The curvature of the energy in N for hard-core bosons on two tetrahedra that share an edge

The bonds ⟨ij⟩ are 1–2, 1–3, 1–4, 2–3, 2–4, 3–4, 3–5, 3–6, 4–5, 4–6, 5–6. N bosons, at most one to a site, have H = Σ [V nᵢnⱼ − t(bᵢ†bⱼ + bⱼ†bᵢ)]. With E(N) the lowest eigenvalue, is G = E(N + 1) + E(N − 1) − 2E(N) positive?
  (a) N = 3; t = 1; V = −4
  (b) N = 3; t = 1; V = −2

Bounds are rounded outwards (lower ones down, upper ones up). Percentages come from the rounded numbers as printed.

(a) Take N = 2. No off-diagonal element is positive, so by Perron–Frobenius some ground state is nonnegative and has every symmetry. Up to the site permutations (1 5 2 6), (1 2) and (3 4), the amplitudes (with their weights) are ψ₁ on 110000 (2), ψ₂ on 101000 (8), ψ₃ on 100010 (4), ψ₄ on 001100 (1). The weight w counts the configurations that share an amplitude. H is symmetric for the squared norm Σ wψ², and ⟨H⟩ = Σ wψ(Hψ)/Σ wψ². On the amplitudes, H acts as
  (Hψ)₁ = −4ψ₁ − 4ψ₂
  (Hψ)₂ = −ψ₁ − 6ψ₂ − 2ψ₃ − ψ₄
  (Hψ)₃ = −4ψ₂ − 2ψ₃
  (Hψ)₄ = −8ψ₂ − 4ψ₄
For any positive ψ, the lowest level is a weighted average of the entry-by-entry ratios Hψ/ψ, as the overlap of ψ with that nonnegative ground state shows. So the least ratio is a lower bound (Barta), while ⟨H⟩ is an upper bound. ψ = (15, 20, 11, 30) gives Hψ = (−140, −187, −102, −280), with ratios of about −9.33, −9.35, −9.27, −9.33. The least gives E(2) ≥ −9.35, and ⟨H⟩ = (−4200 − 29920 − 4488 − 8400)/(450 + 3200 + 484 + 900) ≤ −9.3381.

Take N = 3. The amplitudes (with their weights) are ψ₁ on 111000 (4), ψ₂ on 110010 (4), ψ₃ on 101100 (4), ψ₄ on 101010 (8). Now
  (Hψ)₁ = −13ψ₁ − 2ψ₂ − 2ψ₃
  (Hψ)₂ = −2ψ₁ − 5ψ₂ − 4ψ₄
  (Hψ)₃ = −2ψ₁ − 13ψ₃ − 4ψ₄
  (Hψ)₄ = −2ψ₂ − 2ψ₃ − 11ψ₄
ψ = (22, 9, 29, 14) gives Hψ = (−362, −145, −477, −230), with ratios of about −16.45, −16.11, −16.45, −16.43. The least gives E(3) ≥ −181/11 ≥ −16.4546, and ⟨H⟩ = (−31856 − 5220 − 55332 − 25760)/(1936 + 324 + 3364 + 1568) ≤ −16.4304.

Take N = 4. The amplitudes (with their weights) are ψ₁ on 111100 (2), ψ₂ on 111010 (8), ψ₃ on 110011 (1), ψ₄ on 101110 (4). Now
  (Hψ)₁ = −24ψ₁ − 4ψ₂
  (Hψ)₂ = −ψ₁ − 18ψ₂ − ψ₃ − 2ψ₄
  (Hψ)₃ = −8ψ₂ − 8ψ₃
  (Hψ)₄ = −4ψ₂ − 22ψ₄
ψ = (23, 6, 3, 8) gives Hψ = (−576, −150, −72, −200), with ratios of about −25.04, −25, −24, −25. The least gives E(4) ≥ −576/23 ≥ −25.0435, and ⟨H⟩ = (−26496 − 7200 − 216 − 6400)/(1058 + 288 + 9 + 256) ≤ −25.0229.

Hence G ≥ −25.0435 − 9.35 − 2·(−16.4304) = −1.5327 and G ≤ −25.0229 − 9.3381 − 2·(−16.4546) = −1.4518, a range of 5.4% of the uncertified numerical value −1.500. So G < 0, and N = 3 minimizes E − μN at no chemical potential μ.

(b) Take N = 2. Up to the site permutations (1 5 2 6), (1 2) and (3 4), the amplitudes (with their weights) are ψ₁ on 110000 (2), ψ₂ on 101000 (8), ψ₃ on 100010 (4), ψ₄ on 001100 (1). Now
  (Hψ)₁ = −2ψ₁ − 4ψ₂
  (Hψ)₂ = −ψ₁ − 4ψ₂ − 2ψ₃ − ψ₄
  (Hψ)₃ = −4ψ₂ − 2ψ₃
  (Hψ)₄ = −8ψ₂ − 2ψ₄
ψ = (5, 7, 5, 10) gives Hψ = (−38, −53, −38, −76), with ratios of about −7.6, −7.57, −7.6, −7.6. The least gives E(2) ≥ −38/5 = −7.6, and ⟨H⟩ = (−380 − 2968 − 760 − 760)/(50 + 392 + 100 + 100) = −2434/321 ≤ −7.5825.

Take N = 3. The amplitudes (with their weights) are ψ₁ on 111000 (4), ψ₂ on 110010 (4), ψ₃ on 101100 (4), ψ₄ on 101010 (8). Now
  (Hψ)₁ = −7ψ₁ − 2ψ₂ − 2ψ₃
  (Hψ)₂ = −2ψ₁ − 3ψ₂ − 4ψ₄
  (Hψ)₃ = −2ψ₁ − 7ψ₃ − 4ψ₄
  (Hψ)₄ = −2ψ₂ − 2ψ₃ − 7ψ₄
ψ = (22, 16, 31, 22) gives Hψ = (−248, −180, −349, −248), with ratios of about −11.27, −11.25, −11.26, −11.27. The least gives E(3) ≥ −124/11 ≥ −11.2728, and ⟨H⟩ = (−21824 − 11520 − 43276 − 43648)/(1936 + 1024 + 3844 + 3872) ≤ −11.2652.

Take N = 4. The amplitudes (with their weights) are ψ₁ on 111100 (2), ψ₂ on 111010 (8), ψ₃ on 110011 (1), ψ₄ on 101110 (4). Now
  (Hψ)₁ = −12ψ₁ − 4ψ₂
  (Hψ)₂ = −ψ₁ − 10ψ₂ − ψ₃ − 2ψ₄
  (Hψ)₃ = −8ψ₂ − 4ψ₃
  (Hψ)₄ = −4ψ₂ − 12ψ₄
ψ = (40, 29, 22, 40) gives Hψ = (−596, −432, −320, −596), with ratios of about −14.9, −14.90, −14.55, −14.9. The least gives E(4) ≥ −149/10 = −14.9, and ⟨H⟩ = (−47680 − 100224 − 7040 − 95360)/(3200 + 6728 + 484 + 6400) ≤ −14.8884.

Hence G ≥ −14.9 − 7.6 − 2·(−11.2652) = 0.0304 and G ≤ −14.8884 − 7.5825 − 2·(−11.2728) = 0.0747, a range of 75% of the numerical value 0.0592. So G > 0, and at any chemical potential μ strictly between −3.6652 and −3.6348, E − μN is lower at N = 3 than at 2 or 4.